Local energies for hard-core bosons on a graph of eight sites and 14 bonds

The bonds ⟨ij⟩ are 1–2, 1–3, 1–4, 2–5, 2–6, 3–4, 3–6, 3–7, 4–5, 4–8, 5–6, 5–8, 6–7, 7–8. N bosons, at most one to a site, have H = Σ [V nᵢnⱼ − t(bᵢ†bⱼ + bⱼ†bᵢ)]. Enclose the lowest eigenvalue E₀ for
  (a) N = 5; t = 1 on 1–2, 3–4, 3–6, 4–5, 5–6, 7–8 and 2 elsewhere; V = 8 on 1–2, 7–8 and 3 elsewhere
  (b) N = 5; t = 2 on 1–2, 3–4, 3–6, 4–5, 5–6, 7–8 and 1 elsewhere; V = 6 on 3–4, 3–6, 4–5, 5–6 and −1 elsewhere

Bounds are rounded outwards (lower ones down, upper ones up). Percentages come from the rounded numbers as printed.

(a) No off-diagonal element is positive, so by Perron–Frobenius some ground state is nonnegative and has every symmetry. Up to the site permutations (1 7 2 8)(3 6 5 4) and (1 2)(3 6)(4 5), the amplitudes (with their weights) are ψ₁ on 11111000 (8), ψ₂ on 11110010 (8), ψ₃ on 11101010 (8), ψ₄ on 11100110 (4), ψ₅ on 11100101 (4), ψ₆ on 11100011 (4), ψ₇ on 10111100 (4), ψ₈ on 10111010 (8), ψ₉ on 10111001 (4), ψ₁₀ on 10101101 (4). The weight w counts the configurations that share an amplitude. H is symmetric for the squared norm Σ wψ², and ⟨H⟩ = Σ wψ(Hψ)/Σ wψ². On the amplitudes, H acts as
  (Hψ)₁ = 21ψ₁ − 2ψ₂ − 2ψ₃ − 2ψ₅ − 2ψ₇
  (Hψ)₂ = −2ψ₁ + 19ψ₂ − 2ψ₃ − 2ψ₆ − 2ψ₈ − 2ψ₉
  (Hψ)₃ = −2ψ₁ − 2ψ₂ + 16ψ₃ − ψ₄ − ψ₅ − 2ψ₆ − 2ψ₈ − 2ψ₁₀
  (Hψ)₄ = −2ψ₃ + 23ψ₄ − ψ₅ − 4ψ₈
  (Hψ)₅ = −4ψ₁ − 2ψ₃ − ψ₄ + 17ψ₅ − 4ψ₆ − 4ψ₁₀
  (Hψ)₆ = −4ψ₂ − 4ψ₃ − 4ψ₅ + 20ψ₆
  (Hψ)₇ = −4ψ₁ + 17ψ₇ − 4ψ₈ − 4ψ₁₀
  (Hψ)₈ = −2ψ₂ − 2ψ₃ − 2ψ₄ − 2ψ₇ + 15ψ₈ − 2ψ₉ − 2ψ₁₀
  (Hψ)₉ = −4ψ₂ − 4ψ₈ + 18ψ₉
  (Hψ)₁₀ = −4ψ₃ − 4ψ₅ − 4ψ₇ − 4ψ₈ + 12ψ₁₀
The row sums are 13, 9, 4, 16, 2, 8, 5, 3, 10, −4, so E₀ ≥ −4 (Gershgorin).

For any positive ψ, the lowest level is a weighted average of the entry-by-entry ratios Hψ/ψ, as the overlap of ψ with that nonnegative ground state shows. So the least ratio is a lower bound (Barta), while ⟨H⟩ is an upper bound. ψ = (1, 1, 2, 1, 3, 2, 2, 2, 1, 4) gives Hψ = (5, 3, 8, 8, 18, 16, 6, 8, 6, 12), with ratios 5, 3, 4, 8, 6, 8, 3, 4, 6, 3. The least gives E₀ ≥ 3, and ⟨H⟩ = (40 + 24 + 128 + 32 + 216 + 128 + 48 + 128 + 24 + 192)/(8 + 8 + 32 + 4 + 36 + 16 + 16 + 32 + 4 + 64) = 48/11 ≤ 4.3637.

ψ = (4, 5, 8, 4, 10, 6, 10, 9, 4, 18) gives Hψ = (18, 33, 30, 30, 38, 28, 46, 37, 16, 68), with ratios of about 4.5, 6.6, 3.75, 7.5, 3.8, 4.67, 4.6, 4.11, 4, 3.78. The least gives E₀ ≥ 15/4 = 3.75, and ⟨H⟩ = (576 + 1320 + 1920 + 480 + 1520 + 672 + 1840 + 2664 + 256 + 4896)/(128 + 200 + 512 + 64 + 400 + 144 + 400 + 648 + 64 + 1296) = 1009/241 ≤ 4.1868.

Hence 3.75 ≤ E₀ ≤ 4.1868, a gap of 5.6% of the trial energy's depth below the best unsymmetrized configuration (at 12). Numerically (uncertified) E₀ ≈ 4.1426, so the lower bound has 90% of the slack.

(b) Now
  (Hψ)₁ = 4ψ₁ − ψ₂ − ψ₃ − ψ₅ − ψ₇
  (Hψ)₂ = −ψ₁ − 4ψ₃ − ψ₆ − ψ₈ − ψ₉
  (Hψ)₃ = −ψ₁ − 4ψ₂ − 6ψ₃ − 2ψ₄ − 2ψ₅ − ψ₆ − ψ₈ − ψ₁₀
  (Hψ)₄ = −4ψ₃ + ψ₄ − 2ψ₅ − 2ψ₈
  (Hψ)₅ = −2ψ₁ − 4ψ₃ − 2ψ₄ + 3ψ₅ − 2ψ₆ − 2ψ₁₀
  (Hψ)₆ = −2ψ₂ − 2ψ₃ − 2ψ₅ − 8ψ₆
  (Hψ)₇ = −2ψ₁ + 20ψ₇ − 2ψ₈ − 2ψ₁₀
  (Hψ)₈ = −ψ₂ − ψ₃ − ψ₄ − ψ₇ + 9ψ₈ − 4ψ₉ − 4ψ₁₀
  (Hψ)₉ = −2ψ₂ − 8ψ₈ + 8ψ₉
  (Hψ)₁₀ = −2ψ₃ − 2ψ₅ − 2ψ₇ − 8ψ₈ + 10ψ₁₀
The row sums are 0, −8, −18, −7, −9, −14, 14, −3, −2, −4, so E₀ ≥ −18.

ψ = (1, 3, 6, 3, 4, 6, 1, 2, 2, 2) gives Hψ = (−10, −35, −73, −33, −36, −74, 10, −11, −6, −18), with ratios of about −10, −11.67, −12.17, −11, −9, −12.33, 10, −5.5, −3, −9. The least gives E₀ ≥ −37/3 ≥ −12.3334, and ⟨H⟩ = (−80 − 840 − 3504 − 396 − 576 − 1776 + 40 − 176 − 48 − 144)/(8 + 72 + 288 + 36 + 64 + 144 + 4 + 32 + 16 + 16) = −375/34 ≤ −11.0294.

ψ = (3, 8, 16, 7, 9, 18, 1, 3, 3, 4) gives Hψ = (−22, −91, −188, −81, −101, −210, 0, −33, −16, −36), with ratios of about −7.33, −11.375, −11.75, −11.57, −11.22, −11.67, 0, −11, −5.33, −9. The least gives E₀ ≥ −47/4 = −11.75, and ⟨H⟩ = (−528 − 5824 − 24064 − 2268 − 3636 − 15120 − 792 − 192 − 576)/(72 + 512 + 2048 + 196 + 324 + 1296 + 4 + 72 + 36 + 64) = −6625/578 ≤ −11.4619.

Hence −11.75 ≤ E₀ ≤ −11.4619, a gap of 3.9% of the trial energy's depth below the best unsymmetrized configuration (at −4). Numerically E₀ ≈ −11.5150, so the lower bound has 82% of the slack.